Bottom of the lowest band, from local energies, in a tetragonal lattice with space group P4̄b2

A particle in the infinite continuum has H = −∇² + V, where

V = −2 C₁ − 0.8 C₂ − 1.5 C₃
C₁ = cos z
C₂ = cos 2x sin z − cos 2y sin z
C₃ = sin 2x sin y − sin x sin 2y

The coordinates are the phases bᵢ·r of the cell's reciprocal basis, so ∇² = ∂x² + ∂y² + 0.75∂z², with energies in units of ħ²b₁²/2m. Reciprocal vectors G = (h, j, l) have integer entries, and |G|² = h² + j² + 0.75l². Bound the least energy E₀, which is measured from V's mean.

Bounds and percentage ranges are rounded outwards (lower limits down, upper ones up). Percentages come from the printed numbers.

Term by term V ≥ −(2×1 + 0.8×2 + 1.5×2) = −6.6, and subdividing the cell proves V ≥ v = −4.31. To improve on E₀ ≥ −4.31, write H = (∇ + ∇S)†·(∇ + ∇S) + ε, with S real and periodic. Here ε = V + ∇²S − |∇S|² is the local energy of exp(−S). The first term is nonnegative and annihilates exp(−S), so min ε ≤ E₀ ≤ max ε (Barta).

Build S from C₁, C₂ and C₃. Each symmetrized wave C below has −∇²C = tC, so its coefficient in ∇Cᵢ·∇Cⱼ is that in CᵢCⱼ times (tᵢ + tⱼ − t)/2.

wave | t | size at most
C₁ | 0.75 | 1
C₂ | 4.75 | 2
C₃ | 5 | 2
C₄ = cos x cos y | 2 | 1
C₅ = cos 2z | 3 | 1
C₆ = cos 2x + cos 2y | 4 | 2
C₇ = sin 2x sin y cos z − sin x sin 2y cos z | 5.75 | 2
C₈ = sin 2x sin y sin z + sin x sin 2y sin z | 5.75 | 2
C₉ = cos 2x sin 2z − cos 2y sin 2z | 7 | 2
C₁₀ = cos 2x cos 2y | 8 | 1
C₁₁ = cos 3x cos y + cos x cos 3y | 10 | 2
C₁₂ = cos 2x cos 2y cos 2z | 11 | 1
C₁₃ = sin 3x sin 2y sin z + sin 2x sin 3y sin z | 13.75 | 2
C₁₄ = cos 4x + cos 4y | 16 | 2
C₁₅ = sin 4x sin y sin z + sin x sin 4y sin z | 17.75 | 2
C₁₆ = cos 3x cos 3y | 18 | 1
C₁₇ = cos 4x cos 2z + cos 4y cos 2z | 19 | 2
C₁₈ = cos 4x cos 2y + cos 2x cos 4y | 20 | 2

C₁² = 1/2 + (1/2) C₅, so |∇C₁|² = 3/8 − (3/8) C₅
C₁C₂ = (1/2) C₉, so ∇C₁·∇C₂ = −(3/8) C₉
C₁C₃ = C₇, so ∇C₁·∇C₃ = 0
C₂² = 1/2 − (1/2) C₅ − C₁₀ + C₁₂ + (1/4) C₁₄ − (1/4) C₁₇, so |∇C₂|² = 19/8 − (13/8) C₅ − (3/4) C₁₀ − (3/4) C₁₂ − (13/16) C₁₄ + (19/16) C₁₇
C₂C₃ = (1/2) C₈ − (1/2) C₁₃ + (1/2) C₁₅, so ∇C₂·∇C₃ = C₈ + C₁₃ − 2 C₁₅
C₃² = 1/2 − (1/2) C₄ − (1/4) C₆ + (1/2) C₁₁ − (1/4) C₁₄ − (1/2) C₁₆ + (1/4) C₁₈, so |∇C₃|² = 5/2 − 2 C₄ − (3/4) C₆ + (3/4) C₁₄ + 2 C₁₆ − (5/4) C₁₈

For S = s₁C₁ + s₂C₂ + s₃C₃, ε has mean −0.375 s₁² − 2.375 s₂² − 2.5 s₃², and its terms include C₁ times −2 − 0.75 s₁, C₂ times −0.8 − 4.75 s₂ and C₃ times −1.5 − 5 s₃.

The coefficients −8/3, −16/95 and −0.3 would make ∇²S cancel V. Tuned for a term-by-term estimate, S = −0.34 C₁ − 0.16 C₂ − 0.3 C₃ gives
ε = −0.32915 − 1.745 C₁ − 0.04 C₂ + 0.18 C₄ + 0.08495 C₅ + 0.0675 C₆ − 0.096 C₈ + 0.0408 C₉ + 0.0192 C₁₀ + 0.0192 C₁₂ − 0.096 C₁₃ − 0.0467 C₁₄ + 0.192 C₁₅ − 0.18 C₁₆ − 0.0304 C₁₇ + 0.1125 C₁₈.
The waves add up to at most 3.673 in size, so E₀ ≥ −4.01.

Tuned for the true minimum, S = −0.95 C₁ − 0.12 C₂ − 0.24 C₃ gives
ε = −0.5166375 − 1.2875 C₁ − 0.23 C₂ − 0.3 C₃ + 0.1152 C₄ + 0.3618375 C₅ + 0.0432 C₆ − 0.0576 C₈ + 0.0855 C₉ + 0.0108 C₁₀ + 0.0108 C₁₂ − 0.0576 C₁₃ − 0.0315 C₁₄ + 0.1152 C₁₅ − 0.1152 C₁₆ − 0.0171 C₁₇ + 0.072 C₁₈.
Subdivision proves −1.90 ≤ ε ≤ 1.8 everywhere.

Since min ε is concave in S, it can be maximized numerically, and then proved by subdivision. The listed waves join S in order of their terms' sizes in the last ε above. The shortfall is measured from the upper end of −1.4470 ≤ E₀ ≤ −1.4469, which Ritz's method and a Schur complement give in 471 fully symmetric functions (the ground state is positive, so it has that symmetry).

waves in S | rounded coefficients of C₁, C₂, C₃ | E₀ ≥ | relative shortfall | time
C₁, C₂ and C₃ | −0.95, −0.12, −0.24 | −1.90 | 31% | 0.4 s
+ C₅, C₁₅ | −1.2, −0.13, −0.25 | −1.80 | 24% | 0.4 s
+ C₄, C₉, C₁₈ | −1.3, −0.14, −0.27 | −1.68 | 16% | 2.1 s
+ C₆, C₈, C₁₃, C₁₄, C₁₆ | −1.3, −0.15, −0.29 | −1.544 | 6.7% | 0.9 s
+ C₇, C₁₀, C₁₁, C₁₂, C₁₇ | −1.3, −0.15, −0.29 | −1.522 | 5.2% | 0.98 s
+ 18 more from the previous row's ε | −1.4, −0.15, −0.29 | −1.480 | 2.3% | 2.1 s

The dual of the first row minimizes the energy over densities subject only to the uncertainty relation ⟨−∇²⟩ ≥ (9/64) ⟨C₁⟩²/⟨3/8 − (3/8) C₅⟩ and those for other mixtures of C₁, C₂ and C₃. These means are uncertified:

mean of | relaxed density | ground state
C₁ | 0.76 | 0.77
C₂ | 0.15 | 0.09
C₃ | 0.63 | 0.30
−∇² | 0.69 | 0.63

Second-order perturbation theory gives −2²×(1/2)/0.75 − 0.8²×(1/2)/4.75 − 1.5²×(1/2)/5 ≈ −2.959, which is provably too low, by 104% to 105% of |E₀|.